A static Holstein distortion of the extended Hubbard model on the two-leg ladder at n = 1

Spin-½ electrons move on an infinite one-dimensional lattice with sites A, B, C and D in each cell. Each cell's bonds, with the far end's cell offset in brackets, are of two types:
  α (legs): A–C, B–D, C–A(1), D–B(1), with t = 1, V = 3
  β (rungs): A–B, C–D, with t = 0.7, V = 2.1
Each site has three bonds.

  H = Σ_bonds [−t T_ij + V q_i q_j] + Σ_sites (U/2) q_i²,

with T_ij = Σ_σ (c†_iσ c_jσ + h.c.) and q_i = n_i − 1. Here U = 1. There is n = 1 electron per site, and e is the ground-state energy per site. A static distortion adds u n_i to H on A and D, and subtracts it on B and C, at an elastic cost Ku² per site, with |u| ≤ 4. For which K does the minimum of Φ = e(u) + Ku² provably lie at u ≠ 0, and where?

Bounds on e, Φ and |u| are rounded outwards (lower ones down, upper ones up), and the limits on K down; a tiny safety margin can shift even round values. Gaps come from the printed numbers.

Lower bounds come from Anderson's argument. In a symmetry-averaged state equivalent terms have equal means, so one cell of H − μ Σ q_i has the same mean as any cluster operator h with the same total coefficient for each type of term. That mean is at least the lowest level of h over all particle numbers. All sites are equivalent. At u ≠ 0 only the symmetries that keep the distortion count, so some types split. The coefficients are optimized on the sites A0 C0 D0 A1, and then on A0 B0 C0 D0 A1 B1 C1 D1, there with T_ij and S_i·S_j allowed on further pairs (S_i the spin at i), in 9 s a point. Sites are named by position, so B1 is site B of cell 1. Upper bounds are from matrix-product states of bond dimension up to 56. The gap between the two is given relative to the energy 3.7481 that the undistorted trial state gains over uncorrelated sites, filled at random so as to minimize just the on-site terms. At u = 0 these have energy 0.

At u = 0, with sites numbered from 1 as listed, the coefficients on four sites round to
  h = −4(T_12 + T_24)/2 − 1.4 T_23 + 10.31(q_1² + q_4²)/2 − 11.96 q_2² + 3.65 q_3² + 12(q_1 q_2 + q_2 q_4)/2 + 4.2 q_2 q_3.
With 0, 1, 2, … electrons the lowest levels are about 18.20, 5.98, −15.074, −14.80, −15.074, −14.80, −15.074, 5.98, 18.20. The proved minimum gives e ≥ −15.0740/4 = −3.7685.

At u = 2, the coefficients on four sites, at μ = 9.387, round to
  h = −4(T_12 + T_24)/2 − 1.4 T_23 + 0.961(q_1² + q_4²)/2 + 0.039 q_3² + q_2² + 12(q_1 q_2 + q_2 q_4)/2 + 4.2 q_2 q_3 − 10.722(q_1 + q_4)/2 − 4.052 q_3 − 22.774 q_2.
The levels are about 55.75, 15.43, −22.809, −22.787, −22.809, −22.809, −22.69, −21.62, −19.35. The proved minimum gives e ≥ −22.8094/4 ≥ −5.7024. A separate certificate, not shown, has less rounded coefficients, and its own minimum over all particle numbers gives −5.7023.

The table's other lower bounds, including all those on 8 sites, come from separate certificates that are not shown. Unless stated otherwise, what follows uses the better lower bound in each row.
u | lower bound, 4 sites | lower bound, 8 sites | upper bound | gap
0 | −3.7685 | −3.7500 | −3.7481 | 0.051%
0.25 | −4.0122 | −3.9919 | – | –
0.5 | −4.2426 | −4.2347 | −4.2335 | 0.032%
1 | −4.7244 | −4.7219 | −4.7209 | 0.027%
1.5 | −5.2126 | −5.2108 | −5.2099 | 0.024%
2 | −5.7023 | −5.7010 | −5.7003 | 0.019%
2.5 | −6.1935 | −6.1924 | −6.1918 | 0.016%
3 | −6.6855 | −6.6847 | −6.6842 | 0.013%
4 | −7.6721 | −7.6716 | – | –

The lattice distorts if some trial state has Φ below the lower bound at u = 0:
  u = 0.5: (−3.7500 + 4.2335)/0.5² proves it for K < 1.934
  u = 1: (−3.7500 + 4.7209)/1² proves it for K < 0.970
  u = 1.5: (−3.7500 + 5.2099)/1.5² proves it for K < 0.648
  u = 2: (−3.7500 + 5.7003)/2² proves it for K < 0.487
  u = 2.5: (−3.7500 + 6.1918)/2.5² proves it for K < 0.390
  u = 3: (−3.7500 + 6.6842)/3² proves it for K < 0.326
So u ≠ 0 for every K < 1.934. The bound from four sites would reach K < 1.860. If the trial energy at u = 0 were exact, the limit would be 1.941.

A symmetry reverses u, and e is concave in u since H is linear in it. So between grid points e lies above the chords of the lower bounds. At K = 1.5 the best trial state has Φ ≤ −4.2335 + 1.5 × 0.5² ≤ −3.8585.
range of u | slope of the chord | Φ is at least | verdict
0 to 0.25 | −0.9676 | −3.8982 | possible
0.25 to 0.5 | −0.9712 | −3.9064 | possible
0.5 to 1 | −0.9744 | −3.8597 | possible
1 to 1.5 | −0.9778 | −3.2219 | excluded
1.5 to 2 | −0.9804 | −1.8358 | excluded
2 to 2.5 | −0.9828 | 0.2990 | excluded
2.5 to 3 | −0.9846 | 3.1826 | excluded
3 to 4 | −0.9869 | 6.8153 | excluded
Solving for the crossings, and rounding outwards, leaves 0.14 ≤ |u| ≤ 0.51.

At K = 1.1, u = 0.5 gives Φ ≤ −3.9585, which leaves 0.37 ≤ |u| ≤ 0.51. At K = 3, u = 0 gives Φ ≤ −3.7481, which leaves |u| ≤ 0.33. At K = 10, u = 0 gives Φ ≤ −3.7481, which leaves |u| ≤ 0.1.